Temple's bound for H₆⁵⁺ as a piece of the diamond lattice

Nuclei 1–6, each of charge 1, are fixed at (0,1,2), (1,0,1), (2,1,0), (3,2,1), (4,1,2) and (4,3,0), in units of 1.5/√3. An electron in ℝ³, at distances r₁, …, r₆ from them, has H = −½Δ − 1/r₁ − … − 1/r₆ in atomic units. We enclose its ground energy E from a trial function's mean ⟨H⟩ and variance σ².

Bounds are rounded outwards (lower ones down, upper ones up), and gaps come from the printed numbers. Each basis's ⟨H⟩ and Eckart's numerator are rounded up, and ρ and Eckart's denominator down.

The point group is C₁, and no two sites are equivalent. The distances, which the sums use unrounded, are
site | to 1 | to 2 | to 3 | to 4 | to 5 | to 6 | others' charge/distance, summed | ⟨H⟩ in its 1s orbital
1 | 0 | 1.5 | 2.45 | 2.87 | 3.46 | 4.24 | 1.95 | −2.35
2 | 1.5 | 0 | 1.5 | 2.45 | 2.87 | 3.77 | 2.35 | −2.67
3 | 2.45 | 1.5 | 0 | 1.5 | 2.45 | 2.45 | 2.56 | −2.86
4 | 2.87 | 2.45 | 1.5 | 0 | 1.5 | 1.5 | 2.76 | −2.99
5 | 3.46 | 2.87 | 2.45 | 1.5 | 0 | 2.45 | 2.12 | −2.51
6 | 4.24 | 3.77 | 2.45 | 1.5 | 2.45 | 0 | 1.98 | −2.38

If ρ is at most the next level, then ⟨(H−E)(H−ρ)⟩ ≥ 0, so E ≥ ⟨H⟩ − σ²/(ρ − ⟨H⟩) once ⟨H⟩ < ρ. Birman–Schwinger with N Sturmian shells on each of the 6 sites and a bounded tail certifies these floors under the first three levels:
N | lowest | second | third | time
2 | −4.00 | −3.82 | −3.60 | 20 ms
4 | −3.36 | −2.90 | −2.50 | 70 ms
6 | −3.31 | −2.80 | −2.40 | 0.2 s
8 | −3.301 | −2.783 | −2.382 | 2.0 s
So take ρ = −2.79.

As a first trial function u, add up
e^(−1.5r₁²);
e^(−0.2r₂²) + 4e^(−1.5r₂²);
8e^(−1.5r₃²);
4e^(−0.2r₄²) + 10e^(−1.5r₄²);
−e^(−0.2r₅²) + 3e^(−1.5r₅²);
−e^(−0.2r₆²) + 2e^(−1.5r₆²).
With T = −½Δ and V = T − H, normalized u has ⟨T⟩ = 0.790, ⟨V⟩ = 3.974, ‖Tu‖² = 1.948, 2⟨Tu,Vu⟩ = 8.502 and ⟨V²⟩ = 17.599. So ⟨H⟩ is in [−3.185, −3.184] and σ² = ‖Hu‖² − ⟨H⟩² ≈ 1.948 − 8.502 + 17.599 − 10.139, from unrounded integrals, is at most 0.907, which gives E ≥ −3.185 − 0.907/0.394 ≥ −5.49.

Now give each site Gaussians with exponents 0.04×2.5ʲ, j = 0–31 for s, 1–10 for p, 1–6 for d and 2–4 for f; the interval integrals take 15 s. Temple uses the Ritz vector, and Lehmann's bound is Temple's maximized over the basis, which grows in j or in angular momentum, whichever gives the smaller σ². The split is the percentage of σ² within 0.1 of a site, from 0.1 to 1, and beyond 1 (uncertified).
basis | size | ⟨H⟩ | σ² ≤ | split | Temple | Lehmann | its gap/(−E)
s, j≤3 | 24 | −3.212 | 0.735 | 38/51/11 | −4.96 | −4.85 | 50%
s, j≤6 | 42 | −3.263 | 0.400 | 72/21/7 | −4.11 | −4.04 | 24%
s, j≤10 | 66 | −3.264 | 0.137 | 45/35/20 | −3.56 | −3.54 | 8.4%
sp, j≤10 | 246 | −3.294 | 0.0634 | 93/4/3 | −3.42 | −3.42 | 3.8%
sp, j≤15 | 276 | −3.2941 | 0.0105 | 60/23/17 | −3.315 | −3.314 | 0.60%
sp, j≤20 | 306 | −3.29411 | 0.00488 | 14/50/36 | −3.3038 | −3.3027 | 0.26%
spd, j≤20 | 486 | −3.29478 | 0.000841 | 74/16/10 | −3.2965 | −3.2964 | 0.049%
spd, j≤25 | 516 | −3.294781 | 0.000286 | 24/46/30 | −3.29535 | −3.29530 | 0.016%
spdf, j≤25 | 642 | −3.294795 | 0.000110 | 61/26/13 | −3.29502 | −3.29500 | 0.0062%
spdf, j≤31 | 678 | −3.2947959 | 4.93×10⁻⁵ | 14/58/28 | −3.294894 | −3.294884 | 0.0027%
In the last row Temple's bound is 4.93×10⁻⁵/0.505 ≈ 9.8×10⁻⁵ under ⟨H⟩, and beats the Sturmian floor −3.301.

Raising the top exponent from 381 to 37253 divides σ² by 6.0 and lifts Temple's bound by 0.11, while the unrounded ⟨H⟩ moves by 6×10⁻⁶. A missing cusp costs variance in proportion to (charge × ψ)² at the site. The best ψ has |ψ| = 0.10 at {1}, |ψ| = 0.26 at {2}, |ψ| = 0.45 at {3}, |ψ| = 0.56 at {4}, |ψ| = 0.21 at {5} and |ψ| = 0.16 at {6}, which, counting every site, predicts shares of 1%, 10%, 31%, 47%, 7% and 4% (rounded to total 100%); within 0.1 of the sites, the row sp, j≤10 has 2%, 10%, 31%, 46%, 7% and 4%.

Leaving out some of the 678 functions moves the two unrounded bounds as follows:
left out | ⟨H⟩ rises by | Lehmann falls by
j>10 | 5.8×10⁻⁶ | 0.11
exponents up to 0.1 | 1.8×10⁻⁷ | 1.9×10⁻⁶
p | 0.00075 | 0.016
d | 0.00021 | 0.0034
f | 1.5×10⁻⁵ | 0.00029
those on {1} | 0.00070 | 0.0021
those on {2} | 0.0037 | 0.0050
those on {3} | 0.011 | 0.061
those on {4} | 0.018 | 0.041
those on {5} | 0.0026 | 0.012
those on {6} | 0.0015 | 0.0060

The second level's floor from N = 2, −3.82, is under E itself and can't serve as ρ. With ρ = −2.9 from N = 4, Temple's last gap would be 0.00012 in place of 9.8×10⁻⁵. Lehmann's method with two levels under ρ = −2.39 gives E ≥ −3.294845. Its floor for the second level, with the second Ritz value, puts that level in [−2.77230, −2.77218], which is [0.52249, 0.52267] above E. By Eckart's inequality, at most (⟨H⟩ − E)/(ρ − E) ≤ 5.0×10⁻⁵/0.504 ≤ 0.00010 of the last Ritz vector's squared norm lies outside the true state. Altogether −3.294845 ≤ E ≤ −3.2947959.